Temple's inequality by Wick ordering in three dimensions

(a) A particle in three dimensions has H = −∇² + V with V = x⁴/10 + x²z²/5 + y⁴/5 + y²z²/10 + z⁴/2 + z² (ħ²/2m = 1). E₀ is its lowest energy. Enclose E₀ from the mean and variance of H in a Gaussian.
(b) As in (a), with V = x⁴/10 + x²z²/5 + y⁴/5 + y²z² + z⁴/2 + z².
(c) As in (a), with V = x⁴/10 + x²z²/5 + y⁴/5 + 2y²z² + z⁴/2 + z².

Bounds are rounded outwards (lower ones down, upper ones up), and energy variances are rounded up. Gaps and percentages come from the rounded numbers as printed.

(a) The ground state is unchanged by every reversal of coordinates that keeps V; let E₁ be the next such level. With V₀ = 4x²/9 + 4y²/9 + 16z²/9,
  V − V₀ = (1/10)(x² + z² − 20/9)² + (1/5)(y² + z²/4 − 10/9)² + (31/80)(z² − 80/279)² − 1940/2511
V₀'s first such excited state is the one that grows as x² times its Gaussian, at 2/3 + 2/3 + 4/3 + 4/3 + 4/3 = 16/3, so E₁ ≥ 16/3 − 1940/2511 > 9/2 = ρ. If E₁ ≥ ρ, then (H − E₀)(H − ρ) ≥ 0, so a state of mean energy η < ρ and variance σ² gives Temple's bounds η − σ²/(ρ − η) ≤ E₀ ≤ η.

If a Gaussian φ² gives x the variance α, the Wick powers :x²: = x² − α, :x³: = x³ − 3αx and :x⁴: = x⁴ − 6αx² + 3α² are orthogonal, with ⟨(:xⁿ:)²⟩ = n!αⁿ. Mixed powers are their products. In them, the constant term of Hφ/φ is η and the rest gives σ².

Take φ = e^(−x²/2 − y²/2 − z²), with variances (1/2, 1/2, 1/4). Then
  Hφ/φ = x⁴/10 + x²z²/5 + y⁴/5 + y²z²/10 + z⁴/2 − x² − y² − 3z² + 4
    = (1/10):x⁴: + (1/5):x²z²: + (1/5):y⁴: + (1/10):y²z²: + (1/2):z⁴: − (13/20):x²: − (3/8):y²: − (21/10):z²: + 417/160
  σ² = (1/10)²(3/2) + (1/5)²(1/16) + (1/5)²(3/2) + (1/10)²(1/16) + (1/2)²(3/32) + (13/20)²(1/2) + (3/8)²(1/2) + (21/10)²(1/8) ≤ 0.935
with 59% of that from :z²:. So η = 417/160 and E₀ ≥ 417/160 − 0.935/(9/2 − 417/160) = 20483/9696 > 2.112.

Take φ = e^(−3x²/8 − y²/2 − 3z²/4), with variances (2/3, 1/2, 1/3). Then
  Hφ/φ = x⁴/10 + x²z²/5 + y⁴/5 + y²z²/10 + z⁴/2 − 9x²/16 − y² − 5z²/4 + 13/4
    = (1/10):x⁴: + (1/5):x²z²: + (1/5):y⁴: + (1/10):y²z²: + (1/2):z⁴: − (23/240):x²: − (11/30):y²: − (1/15):z²: + 889/360
  σ² = (1/10)²(128/27) + (1/5)²(16/81) + (1/5)²(3/2) + (1/10)²(1/9) + (1/2)²(8/27) + (23/240)²(8/9) + (11/30)²(1/2) + (1/15)²(2/9) ≤ 0.267
with 28% of that from :z⁴:. So η = 889/360 and E₀ ≥ 889/360 − 0.267/(9/2 − 889/360) > 2.337.

So 2.337 ≤ E₀ ≤ 2.470, a gap of 5.5% of the zero-point energy. Numerically (uncertified) E₀ ≈ 2.4271. On the same scale the lower bounds 2.112 and 2.337 miss it by 13% and 3.7%, and the upper bounds 2.607 and 2.470 by 7.4% and 1.8%.

(b) With V₀ = 9x²/16 + 9y²/16 + 9z²/4,
  V − V₀ = (1/10)(x² + z² − 45/16)² + (1/5)(y² + 5z²/4 − 45/32)² + (7/80)(z² + 5/56)² + y²z²/2 − 4255/3584
V₀'s first such excited state is the one that grows as x² times its Gaussian, at 3/4 + 3/4 + 3/2 + 3/2 + 3/2 = 6, so E₁ ≥ 6 − 4255/3584 > 24/5 = ρ.

Take φ = e^(−x²/2 − y²/2 − z²), with variances (1/2, 1/2, 1/4). Then
  Hφ/φ = x⁴/10 + x²z²/5 + y⁴/5 + y²z² + z⁴/2 − x² − y² − 3z² + 4
    = (1/10):x⁴: + (1/5):x²z²: + (1/5):y⁴: + :y²z²: + (1/2):z⁴: − (13/20):x²: − (3/20):y²: − (33/20):z²: + 87/32
  σ² = (1/10)²(3/2) + (1/5)²(1/16) + (1/5)²(3/2) + (1/16) + (1/2)²(3/32) + (13/20)²(1/2) + (3/20)²(1/2) + (33/20)²(1/8) ≤ 0.727
with 47% of that from :z²:. So η = 87/32 and E₀ ≥ 87/32 − 0.727/(24/5 − 87/32) > 2.369.

Take φ = e^(−3x²/8 − y²/2 − 7z²/8), with variances (2/3, 1/2, 2/7). Then
  Hφ/φ = x⁴/10 + x²z²/5 + y⁴/5 + y²z² + z⁴/2 − 9x²/16 − y² − 33z²/16 + 7/2
    = (1/10):x⁴: + (1/5):x²z²: + (1/5):y⁴: + :y²z²: + (1/2):z⁴: − (59/560):x²: − (4/35):y²: − (961/1680):z²: + 257/98
  σ² = (1/10)²(128/27) + (1/5)²(64/441) + (1/5)²(3/2) + (4/49) + (1/2)²(384/2401) + (59/560)²(8/9) + (4/35)²(1/2) + (961/1680)²(8/49) ≤ 0.305
with 27% of that from :y²z²:. So η = 257/98 and E₀ ≥ 257/98 − 0.305/(24/5 − 257/98) > 2.482.

So 2.482 ≤ E₀ ≤ 2.623, a gap of 5.5% of the zero-point energy. Numerically (uncertified) E₀ ≈ 2.5857. On the same scale the lower bounds 2.369 and 2.482 miss it by 8.4% and 4.0%, and the upper bounds 2.719 and 2.623 by 5.2% and 1.4%.

(c) With V₀ = 9x²/16 + 9y²/16 + 9z²/4,
  V − V₀ = (1/10)(x² + z² − 45/16)² + (1/5)(y² + 5z²/4 − 45/32)² + (7/80)(z² + 5/56)² + 3y²z²/2 − 4255/3584
V₀'s first such excited state is the one that grows as x² times its Gaussian, at 3/4 + 3/4 + 3/2 + 3/2 + 3/2 = 6, so E₁ ≥ 6 − 4255/3584 > 24/5 = ρ.

Take φ = e^(−x²/2 − y²/2 − z²), with variances (1/2, 1/2, 1/4). Then
  Hφ/φ = x⁴/10 + x²z²/5 + y⁴/5 + 2y²z² + z⁴/2 − x² − y² − 3z² + 4
    = (1/10):x⁴: + (1/5):x²z²: + (1/5):y⁴: + 2:y²z²: + (1/2):z⁴: − (13/20):x²: + (1/10):y²: − (23/20):z²: + 91/32
  σ² = (1/10)²(3/2) + (1/5)²(1/16) + (1/5)²(3/2) + 2²(1/16) + (1/2)²(3/32) + (13/20)²(1/2) + (1/10)²(1/2) + (23/20)²(1/8) ≤ 0.733
with 34% of that from :y²z²:. So η = 91/32 and E₀ ≥ 91/32 − 0.733/(24/5 − 91/32) > 2.469.

Take φ = e^(−2x²/5 − 3y²/5 − 9z²/10), with variances (5/8, 5/12, 5/18). Then
  Hφ/φ = x⁴/10 + x²z²/5 + y⁴/5 + 2y²z² + z⁴/2 − 16x²/25 − 36y²/25 − 56z²/25 + 19/5
    = (1/10):x⁴: + (1/5):x²z²: + (1/5):y⁴: + 2:y²z²: + (1/2):z⁴: − (377/1800):x²: − (173/450):y²: − (269/600):z²: + 16019/5760
  σ² = (1/10)²(1875/512) + (1/5)²(625/5184) + (1/5)²(625/864) + 2²(625/11664) + (1/2)²(625/4374) + (377/1800)²(25/32) + (173/450)²(25/72) + (269/600)²(25/162) ≤ 0.438
with 49% of that from :y²z²:. So η = 16019/5760 and E₀ ≥ 16019/5760 − 0.438/(24/5 − 16019/5760) > 2.564.

So 2.564 ≤ E₀ ≤ 2.782, a gap of 8.0% of the zero-point energy. Numerically (uncertified) E₀ ≈ 2.7250. On the same scale the lower bounds 2.469 and 2.564 miss it by 9.4% and 5.9%, and the upper bounds 2.844 and 2.782 by 4.4% and 2.1%.